Bounds on the lowest ²E₁′ and ⁴A₂′ levels of three electrons on six charges 5/4 (centred pentagon, R = 1.5 bohr)

Three electrons move in the continuum around fixed point charges: X(2), X(3), X(4), X(5) and X(6) go round a regular pentagon, at a distance R from X(1) at its centre, where R = 1.5. In atomic units Ĥ = h₁ + h₂ + h₃ + 1/r₁₂ + 1/r₁₃ + 1/r₂₃, with h = −∇²/2 − (5/4)/r_X(1) − (5/4)/r_X(2) − (5/4)/r_X(3) − (5/4)/r_X(4) − (5/4)/r_X(5) − (5/4)/r_X(6). Energies omit the Coulomb energy among the centres, 5·(25/16)/1.5 + 5·(25/16)/1.7633 + 5·(25/16)/2.8532 ≈ 12.377. The point group is D5h, with X(1) at (0, 0, 0) and X(2) at (1.50, 0, 0) and the others placed by symmetry. In each of the sectors ²E₁′ (transforming like x) and ⁴A₂′, the levels are E₀ ≤ E₁ ≤ …, with each multiplet counted once. Enclose E₀.

Bounds are rounded outwards (lower ones and ρ down, upper ones up). Percentage gaps come from the printed numbers.

The simplest bound unites the centres. With the hydrogen-like g_A = −∇²/2 − 7.5/r_A, h = (1/6)g_X(1) + (1/6)g_X(2) + (1/6)g_X(3) + (1/6)g_X(4) + (1/6)g_X(5) + (1/6)g_X(6), so dropping the repulsion and filling each g's shells gives at least −63.28125 for doublets (1s² 2s) and −42.1875 for quartets (1s 2s 2p). The states of h below −1.49 are counted by the eigenvalues above 1 of its Birman–Schwinger kernel. Expanding that in 1224 Sturmians, with a bound on the rest, shows that eigenvalue number 24 is at most 0.962, so there are only 23: 4×a₁′ + 3×e₁′ + 3×a₂″ + 3×e₂′ + e₁″ + e₂″. Gaussian orbitals |i⟩ approximate those, and e₁″ + a₁′ + e₁′ + e₂′ more allow for correlation. Bounds on their residuals prove h ≥ Σ eᵢ|i⟩⟨i| − 1.49(1 − P), where P projects on all 30. These are the main ones used below, with their radius about the centre of charge, their mean inverse distance from each kind of centre (which shows where they sit) and their e:

orbital | √⟨r²⟩ | ⟨1/r_X(1)⟩ | ⟨1/r_X(2)⟩ | e
1a₁′ | 1.10 | 1.40 | 0.69 | −4.915
1e₁′ | 1.57 | 0.75 | 0.71 | −3.901
2a₁′ | 1.79 | 1.08 | 0.63 | −3.121
1a₂″ | 1.65 | 0.76 | 0.53 | −3.055
1e₂′ | 1.8 | 0.61 | 0.70 | −3.053
1e₁″ | 2.2 | 0.54 | 0.48 | −2.298
2e₁′ | 2.8 | 0.52 | 0.44 | −2.065

Without repulsion a configuration has its bare energy, the sum of its e. Bazley's projection restores part of the repulsion: by Cauchy–Schwarz, 1/r₁₂ is at least the operator that is (Q r₁₂ Q)⁻¹ on a set Q of orbital pairs and 0 elsewhere. One use of it is to split Ĥ into pairs, as half the sum of hᵢ + hⱼ + 2/rᵢⱼ. Each term is then above −7.784 (³E₁′) as a triplet and −8.341 (¹A₁′) as a singlet. That gives (3/4)(−7.784 − 8.341) ≥ −12.094 for doublets, which have on average 3/2 pairs of each kind, and (3/2)(−7.784) ≥ −11.676 for quartets, whose three pairs are all triplets. With the three projected repulsions kept together, a state with an electron outside P is only known to lie above the other two electrons' bound plus that electron's −1.49. That is a ceiling on the bounds, at −9.036 − 1.49 = −10.526 for doublets and −8.286 − 1.49 = −9.776 for quartets. With all pairs in Q, the sectors with the lowest bounds are:

sector | lowest configuration | bare | configurations | E₀ ≥
²E₁′ | (1a₁′)² 1e₁′ | −4.915 − 4.915 − 3.901 = −13.731 | 957 | −11.807
²E₂′ | (1a₁′)² 1e₂′ | −4.915 − 4.915 − 3.053 = −12.883 | 954 | −11.131
²A₁′ | (1a₁′)² 2a₁′ | −4.915 − 4.915 − 3.121 = −12.951 | 522 | −11.078
²A₂″ | (1a₁′)² 1a₂″ | −4.915 − 4.915 − 3.055 = −12.885 | 464 | −11.000
²A₂′ | 1a₁′ (1e₁′)² | −4.915 − 3.901 − 3.901 = −12.717 | 437 | −10.868
⁴A₂′ | 1a₁′ (1e₁′)² | −4.915 − 3.901 − 3.901 = −12.717 | 224 | −11.167
⁴E₂′ | 1a₁′ 1e₁′ 1e₂′ | −4.915 − 3.901 − 3.053 = −11.869 | 416 | −10.433
⁴E₁′ | 1a₁′ 1e₁′ 2a₁′ | −4.915 − 3.901 − 3.121 = −11.937 | 418 | −10.420
⁴E₁″ | 1a₁′ 1e₁′ 1a₂″ | −4.915 − 3.901 − 3.055 = −11.871 | 395 | −10.323
⁴A₂″ | 1a₁′ 1e₁′ 1e₁″ | −4.915 − 3.901 − 2.298 = −11.114 | 197 | ceiling

The next bare energies in ²E₁′ are 1a₁′ 1e₁′ 2a₁′ at −11.937, (1a₁′)² 2e₁′ at −11.895 and 1a₁′ 1e₁′ 1e₂′ at −11.869. The next bare energies in ⁴A₂′ are 1a₁′ (1e₂′)² at −11.021, (1e₁′)² 2a₁′ at −10.923 and 1a₁′ 1e₁′ 2e₁′ at −10.881. With Q limited to pairs of the lowest orbitals (27 s in all), the ceiling and the first two levels' bounds are:

orbitals | ²E₁′ ceiling | E₀ ≥ | E₁ ≥ | ⁴A₂′ ceiling | E₀ ≥ | E₁ ≥
3 | −10.592 | −11.936 | −11.449 | −9.817 | −11.267 | −11.023
4 | −10.558 | −11.901 | −11.364 | −9.800 | −11.245 | −11.023
5 | −10.553 | −11.896 | −11.364 | −9.800 | −11.245 | −11.023
9 | −10.551 | −11.867 | −11.127 | −9.793 | −11.211 | −10.369
14 | −10.544 | −11.841 | −10.671 | −9.784 | −11.188 | −9.911
23 | −10.538 | −11.832 | ceiling | −9.782 | −11.182 | ceiling
26 | −10.533 | −11.825 | ceiling | −9.781 | −11.180 | ceiling
30 | −10.526 | −11.807 | ceiling | −9.776 | −11.167 | ceiling

For a normalized ψ of K symmetrized correlated Gaussians, λ = ⟨Ĥ⟩ is an upper bound and r = (Ĥ − λ)ψ is the residual. If λ < ρ ≤ E₁, then (Ĥ − E₀)(Ĥ − ρ) ≥ 0, which gives Temple's E₀ ≥ λ − ‖r‖²/(ρ − λ). Even with half its kinetic energy, h is certified to stay above −6. So with T the electrons' kinetic energy and any s > 0, Ĥ + c ≥ (T + s)/2 for c = 18 + s/2. Dividing the product by Ĥ + c discounts the residual's short wavelengths, and gives the weighted bound E₀ ≥ λ − μ(ρ + c)/(ρ − λ) for a certified μ ≥ 2⟨r|(T + s)⁻¹|r⟩. Both norms are rounded up far enough to cover the rounding of λ.

²E₁′ has ρ = −10.526, s = 2 and c = 19:

K | λ | ‖r‖² | μ | Temple's bound | weighted bound | seconds
1 | −11.375 | 3.98 | 0.536 | −16.07 | −16.725 | 0.1
2 | −11.493 | 3.76 | 0.397 | −15.39 | −14.972 | 0.3
4 | −11.648 | 3.18 | 0.181 | −14.49 | −13.016 | 0.9
8 | −11.699 | 2.17 | 0.0828 | −13.55 | −12.298 | 2.3
16 | −11.728 | 1.43 | 0.0359 | −12.92 | −11.982 | 7.0
32 | −11.739 | 0.991 | 0.0160 | −12.556 | −11.851 | 21
64 | −11.7447 | 0.599 | 0.00493 | −12.237 | −11.7790 | 110

In the last row ρ − λ = 1.2187, so the weighted bound subtracts 0.00493·8.474/1.2187 ≤ 0.0343.

⁴A₂′ has ρ = −9.776, s = 5 and c = 20.5:

K | λ | ‖r‖² | μ | Temple's bound | weighted bound | seconds
1 | −10.929 | 3.63 | 0.270 | −14.08 | −13.441 | 0.2
2 | −11.036 | 2.93 | 0.138 | −13.37 | −12.211 | 0.4
4 | −11.102 | 2.14 | 0.0599 | −12.72 | −11.587 | 1.1
8 | −11.126 | 1.59 | 0.0282 | −12.31 | −11.351 | 3.1
16 | −11.1385 | 0.905 | 0.00854 | −11.803 | −11.2058 | 9.5
32 | −11.1418 | 0.556 | 0.00300 | −11.549 | −11.1654 | 27
64 | −11.14303 | 0.272 | 0.000740 | −11.343 | −11.14884 | 120

In the last row ρ − λ = 1.36703, so the weighted bound subtracts 0.000740·10.724/1.36703 ≤ 0.00581.

Here are the lower bounds together. In brackets is each one's gap to the best upper bound, relative to the ionization energy (the ion's ground energy, from a separate trial function, less this level's upper bound: −8.999 + 11.744 = 2.745 for ²E₁′) and the mean electron repulsion (1.496 for ⁴A₂′).

method | ²E₁′ | ⁴A₂′
united centres | −63.282 (1877%) | −42.188 (2075%)
bare | −13.731 (72%) | −12.717 (105%)
pairs | −12.094 (13%) | −11.676 (36%)
Bazley, 30 orbitals | −11.807 (2.3%) | −11.167 (1.6%)
Temple | −12.237 (18%) | −11.343 (13%)
weighted | −11.7790 (1.2%) | −11.14884 (0.39%)
E₀ ∈ | [−11.7790, −11.7447] | [−11.14884, −11.14303]

⁴A₂′ − ²E₁′ is in [0.59586, 0.63597], and the first row whose bound on ⁴A₂′ proves that order is "pairs". Adding at least 12.376 for the centres puts ²E₁′ above 0.597, at least 2.940 above separated centres with one 1s electron on a charge 5/4, one 1s electron on another charge 5/4 and one 1s electron on another charge 5/4 (−25/32 − 25/32 − 25/32 = −2.34375). Adding at least 12.376 for the centres puts ⁴A₂′ above 1.227, at least 3.570 above separated centres with one 1s electron on a charge 5/4, one 1s electron on another charge 5/4 and one 1s electron on another charge 5/4. The lowest doublet is ²E₁′, as the same methods give ²E₂′ ≥ −11.131, ²A₁′ ≥ −11.078, ²A₂″ ≥ −11.000 and at least −10.868 in every other sector. The lowest quartet is ⁴A₂′, as the same methods give ⁴E₂′ ≥ −10.433, ⁴E₁′ ≥ −10.420, ⁴E₁″ ≥ −10.323 and at least −9.776 in every other sector. The last trial functions have these means, which are not bounds (Σ runs over the electrons or their pairs, and equivalent centres are averaged):

state | kinetic energy | r₁₂ | Σ1/rᵢⱼ | Σ1/r_X(1) | Σ1/r_X(2)
²E₁′ | 3.208 | 2.02 | 1.810 | 3.087 | 2.065
⁴A₂′ | 3.697 | 2.26 | 1.496 | 2.648 | 2.084